A one-dimensional mixture of two Bose gases with contact repulsion

Spinless particles fill an infinite line, with ħ = 1, total density 1 and pair potentials λc δ(x − x′). We bound the ground-state energy per particle, E, at λ = 0.05, 0.2, 1 and 10.

Species | Density | Mass | c with A | c with B
A (boson) | 0.7 | 1 | 4 | 2
B (boson) | 0.3 | 1.25 | 2 | 4

Bounds on E and e(γ) are rounded outwards (lower ones down, upper ones up). Gaps come from the printed numbers.

A Lieb–Liniger gas of density n, inverse mass μ and coupling g has the energy density μn³e(γ)/2, with γ = g/(μn). Here e rises from γ at weak coupling to π²/3, and is enclosed from its integral equation, at the unrounded γ. The lowest state of any symmetry is bosonic, so this is a lower bound for any set of species that share μ and g. Split H into such pieces, where the μ's of those that hold a species add to at most its 1/mass, and the g's of those that hold a pair to at most its λc. The pieces' energies add to a lower bound.

λ | Piece | n | μ | g | γ | e(γ) ≥ | Energy
0.05 | AB | 1 | 0.52 | 0.1 | 0.192 | 0.1589 | 0.041314
0.05 | A | 0.7 | 0.48 | 0.1 | 0.298 | 0.2344 | 0.019296
0.05 | B | 0.3 | 0.28 | 0.1 | 1.19 | 0.7290 | 0.002756
So E ≥ 0.06336.
0.2 | AB | 1 | 0.55 | 0.4 | 0.727 | 0.4978 | 0.13690
0.2 | A | 0.7 | 0.45 | 0.4 | 1.27 | 0.7645 | 0.05900
0.2 | B | 0.3 | 0.25 | 0.4 | 5.33 | 1.822 | 0.00615
So E ≥ 0.2020.
1 | AB | 1 | 0.65 | 2 | 3.08 | 1.372 | 0.4459
1 | A | 0.7 | 0.35 | 2 | 8.16 | 2.161 | 0.1297
1 | B | 0.3 | 0.15 | 2 | 44.4 | 3.013 | 0.0061
So E ≥ 0.581.
10 | AB | 1 | 0.8 | 20 | 25.0 | 2.8235 | 1.1294
10 | A | 0.7 | 0.2 | 20 | 143 | 3.1996 | 0.1097
So E ≥ 1.239. Unused coupling: BB 20.

From above, a group of species shares one Lieb–Liniger wavefunction, with μ averaged over its particles and g over its pairs. Groups that overlap are independent, and add the mean field λc n n′ for each two of their species.

λ | Group | n | μ | g | γ | e(γ) ≤ | Energy
0.05 | A | 0.7 | 1 | 0.2 | 0.286 | 0.22616 | 0.038786
0.05 | B | 0.3 | 0.8 | 0.2 | 0.833 | 0.55475 | 0.005991
Mean field adds 0.021000, so E ≤ 0.06578.
0.2 | AB | 1 | 0.94 | 0.632 | 0.672 | 0.4674 | 0.21968
So E ≤ 0.2197.
1 | AB | 1 | 0.94 | 3.16 | 3.36 | 1.443 | 0.6782
So E ≤ 0.679.
10 | AB | 1 | 0.94 | 31.6 | 33.6 | 2.933 | 1.3785
So E ≤ 1.379.

Method | λ = 0.05 | λ = 0.2 | λ = 1 | λ = 10
E ≥, pieces of one species (0.02 s per λ) | 0.04477 | 0.1367 | 0.350 | 0.561
E ≥, pieces of up to two species (0.03 s) | 0.06336 | 0.2020 | 0.581 | 1.239
E ≤, all independent | 0.06578 | 0.2208 | 0.771 | 4.762
E ≤, one group | 0.06612 | 0.2197 | 0.679 | 1.379
E ≤, all apart | 0.08174 | 0.2648 | 0.767 | 1.407
E ≤, best grouping | 0.06578 | 0.2197 | 0.679 | 1.379
best gap/upper bound | 3.7% | 8.1% | 14% | 10%